A moment hierarchy for spins 1/2 and 1 on an elongated hexagonal bipyramid

Sites 1…12 have spin s = 1; sites 13, 14 have spin s = 1/2. H = Σ J Sᵢ·Sⱼ over 30 bonds:
J = 2 on 1–13, 2–13, 3–13, 4–13, 5–13, 6–13, 7–14, 8–14, 9–14, 10–14, 11–14, 12–14
J = 1 on the path 1–2–…–6, the path 7–8–…–12, 1–6, 1–7, 2–8, 3–9, 4–10, 5–11, 6–12, 7–12
It has 2,125,764 states and 24 site symmetries. Enclose its ground-state energy E₀.

Bounds are rounded outwards (lower ones down, upper ones up). Gaps and percentages come from the printed bounds.

Luttinger–Tisza. As a matrix, J + diag(μ) ⪰ 0 for μ = 3 on {1…12} and 6 on {13,14}. Then H + ½Σ μSᵢ² is a sum of squares, and E₀ ≥ −½Σ μ s(s+1) = −½(12×3×2 + 2×6×0.75) ≥ −40.500. With s² instead, unentangled states have ⟨H⟩ ≥ −19.500.

Or split H into solvable pieces and their symmetry images, and add up the minima. S(A) sums the spins on the sites A:
  0.5 S(1,2,13)² ≥ 0.5×(1/2)×(3/2) = 0.375 [12 images]
  S₁·S₇ ≥ −1×(1 + 1) = −2; likewise S₂·S₈, S₃·S₉, S₄·S₁₀, S₅·S₁₁ and S₆·S₁₂
Pairs in several pieces get their full J: 2×1 = 2 on 1–13 (and pairs equivalent by symmetry). Subtract the squares' s(s+1) terms, 12×2 + 6×0.75 = 28.5. So E₀ ≥ 12×0.375 − 6×2 − 28.5 = −36. Luttinger–Tisza's optimum would make 0.5 S(1,2,13)² ≈ 0.00, below its minimum.

Matrix-product states of spin 0 keeping 10, 30, 100 and 267 multiplets (3 s) certify E₀ ≤ −24.862, −25.584, −25.723 and −25.730. From below, minimize ⟨H⟩ over moments that obey ⟨O†O⟩ ≥ 0 for O in a growing span of operators, and two commutator conditions that any ground state meets. Quadratics are Sᵢ·Sⱼ, Sᵢ×Sⱼ and the symmetric traceless tensors SᵢᵃSⱼᵇ (also with i = j). Gaps are relative to the best trial energy, −25.730:
  the identity and the 14 spins, which is Luttinger–Tisza with the best μ (10 moments, <0.1 s): E₀ ≥ −40.500, gap 57%
  + quadratics on the 30 bonds (100 moments, <0.1 s): E₀ ≥ −27.337, gap 6.2%
  + quadratics on 72 pairs within distance 2 (228 moments, 0.2 s): E₀ ≥ −26.671, gap 3.7%
  + quadratics on all 91 pairs (233 moments, 0.3 s): E₀ ≥ −26.548, gap 3.2%
  + ⟨[H, Sᵢ·Sⱼ×Sₖ]⟩ = 0 (233 moments, 0.2 s): E₀ ≥ −26.510, gap 3.0%
  + ⟨[O†, [H, O]]⟩ ≥ 0 (233 moments, 1 s): E₀ ≥ −26.368, gap 2.5%
  + Sᵢ(Sⱼ·Sₖ) and Sᵢ·Sⱼ×Sₖ on connected sites (1654 moments, 5 s): E₀ ≥ −25.838, gap 0.42%
So −1.8456 ≤ E₀/14 ≤ −1.8378. Entanglement gains at least −19.5 + 25.73 = 6.23, and the enclosure's width, 0.108, is 1.7% of that.

The quadratics gain 13.952 in reaching −26.548. That bound falls to −27.566 (7% of the gain lost) without Sᵢ·Sⱼ, falls to −31.198 (33% of the gain lost) without Sᵢ×Sⱼ and falls to −26.577 (under 1% of the gain lost) without the tensors.

Uncertified mean ⟨Sᵢ·Sⱼ⟩ in the last relaxation (trial state in brackets), for 84 of the 91 pairs:
  distance 1: −1.047 (−1.046) on 12 pairs like 1–2, −1.346 (−1.340) on 6 pairs like 1–7, −0.217 (−0.214) on 12 pairs like 1–13
  distance 2: 0.819 (0.824) on 12 pairs like 1–3, −0.636 (−0.653) on 6 pairs like 1–4, 0.771 (0.772) on 12 pairs like 1–8, 0.140 (0.139) on 12 pairs like 1–14
  distance 3: −0.814 (−0.823) on 12 pairs like 1–9
The pieces' gap of 40% arises as the trial state's unrounded correlations give 0.5 S(1,2,13)² ≈ 0.90 against 0.375 and S₁·S₇ ≈ −1.34 against −2.

With ⟨H⟩ at most the trial energy, quadratics and commutators certify that in any ground state ⟨Sᵢ·Sⱼ⟩, averaged over the 12 pairs like 1–13, is in [−0.281, −0.154], out of [−1, 0.5]. Likewise S(S+1) ≤ 4, so the total spin is at most 1.